A metal ion with 2 nuclei, in a field

An electron spin 1/2 has H = 200 Sᶻ + Σ A S·I (model values, MHz) with 1 × ⁵¹V (I = 7/2, A = 50) and 1 × ¹⁴N (I = 1, A = −8). Bound the lowest energy E at M = Sᶻ + Σ Iᶻ = −3, 0 and 1.

Bounds are rounded outwards (lower ones down, upper ones up), and the pieces' minima and the coefficients in Hψ/ψ are rounded down. Gains and percentages come from the printed bounds.

A star of bonds has no sign problem, so by Perron–Frobenius each group's total spin K is maximal in the lowest state, K = (7/2, 1). Give each a piece A S·K + βSᶻ − μm, with m = Sᶻ + Kᶻ. These sum to H − μM if Σβ = 200 + μ, and then E ≥ μM + the sum of their minima. Their lower Breit–Rabi levels are −A/4 − μm − ½√(A²(K+½)² + 2Aβm + β²), or AK/2 ± β/2 − μm in the stretched states m = ±(K+½). With μ = 0, β = (200, 0) gives E ≥ −199.583 − 4.000 = −203.583 at every M.

Barta's bound is E ≥ min Hψ/ψ for any ψ > 0, with the off-diagonal elements made negative. View a group as 2K qubits with n up, and take ψ = Π zⁿ. To the diagonal energy, flip-flops add −Σ|A|z(2K − n)/2 with the electron up, and −Σ|A|n/(2z) with it down.

M = −3. The basis state Sᶻ = −1/2, Kᶻ = (−3/2, −1) gives E ≤ −(200 − 50×3/2 + 8×1)/2 = −66.5. With μ = −30 the minima are:
  A = 50, β = 207, at m = −3: −12.5 − 90 − ½√(200² − 62100 + 207²) ≥ −174.523
  A = −8, β = −37, at m = −3/2 (stretched): −4 + 18.5 − 45 ≥ −30.500
So E ≥ −174.523 − 30.500 + 90 = −115.023. With z = (0.8, 0.067), Hψ/ψ is at least:
  electron up, Σn = 1: −124.036 + 45n₁ − 3.732n₂, least at (0, 1): −127.768
  electron down, Σn = 2: −16.5 − 56.25n₁ − 55.702n₂, least at (2, 0): −129
So E ≥ −129 by Barta. Diagonalizing 5 states certifies [−114.736, −114.735], with ⟨Kᶻ⟩ ≈ (−1.74, −0.99).

M = 0. The basis state Sᶻ = −1/2, Kᶻ = (3/2, −1) gives E ≤ −(200 + 50×3/2 + 8×1)/2 = −141.5. With μ = −17 the minima are:
  A = 50, β = 206, at m = 0: −12.5 − ½√(200² + 206²) ≥ −156.059
  A = −8, β = −23, at m = −3/2 (stretched): −4 + 11.5 − 25.5 ≥ −18.000
So E ≥ −156.059 − 18.000 = −174.059. With z = (2.08, 1), Hψ/ψ is at least:
  electron up, Σn = 4: −355.5 + 77n₁, least at (2, 2): −201.5
  electron down, Σn = 5: −16.5 − 37.02n₁, least at (5, 0): −201.6
So E ≥ −201.6 by Barta. Diagonalizing 6 states certifies [−173.935, −173.934], with ⟨Kᶻ⟩ ≈ (1.39, −0.99).

M = 1. The basis state Sᶻ = −1/2, Kᶻ = (5/2, −1) gives E ≤ −(200 + 50×5/2 + 8×1)/2 = −166.5. With μ = −15 the minima are:
  A = 50, β = 206, at m = 2: −12.5 + 30 − ½√(200² + 41200 + 206²) ≥ −158.310
  A = −8, β = −21, at m = −3/2 (stretched): −4 + 10.5 − 22.5 ≥ −16.000
So E ≥ −158.310 − 16.000 − 15 = −189.31. With z = (3, 1), Hψ/ψ is at least:
  electron up, Σn = 5: −516.5 + 100n₁, least at (3, 2): −216.5
  electron down, Σn = 6: −16.5 − 33.334n₁, least at (6, 0): −216.504
So E ≥ −216.504 by Barta. Diagonalizing 6 states certifies [−189.2805, −189.2804], with ⟨Kᶻ⟩ ≈ (2.43, −0.99).

Each bound's distance from the upper end of E's enclosure, relative to that end's gain below the basis state. The last two bounds optimize a log ψ that is quadratic in the n's:
M | gain | pieces | Barta | quadratic, lower | quadratic, upper
−3 | 48.235 | 0.60% | 30% | −114.736 (<0.01%) | −114.735 (<0.01%)
0 | 32.434 | 0.39% | 85% | −173.935 (<0.01%) | −173.934 (<0.01%)
1 | 22.7804 | 0.13% | 120% | −189.2805 (<0.01%) | −189.2804 (<0.01%)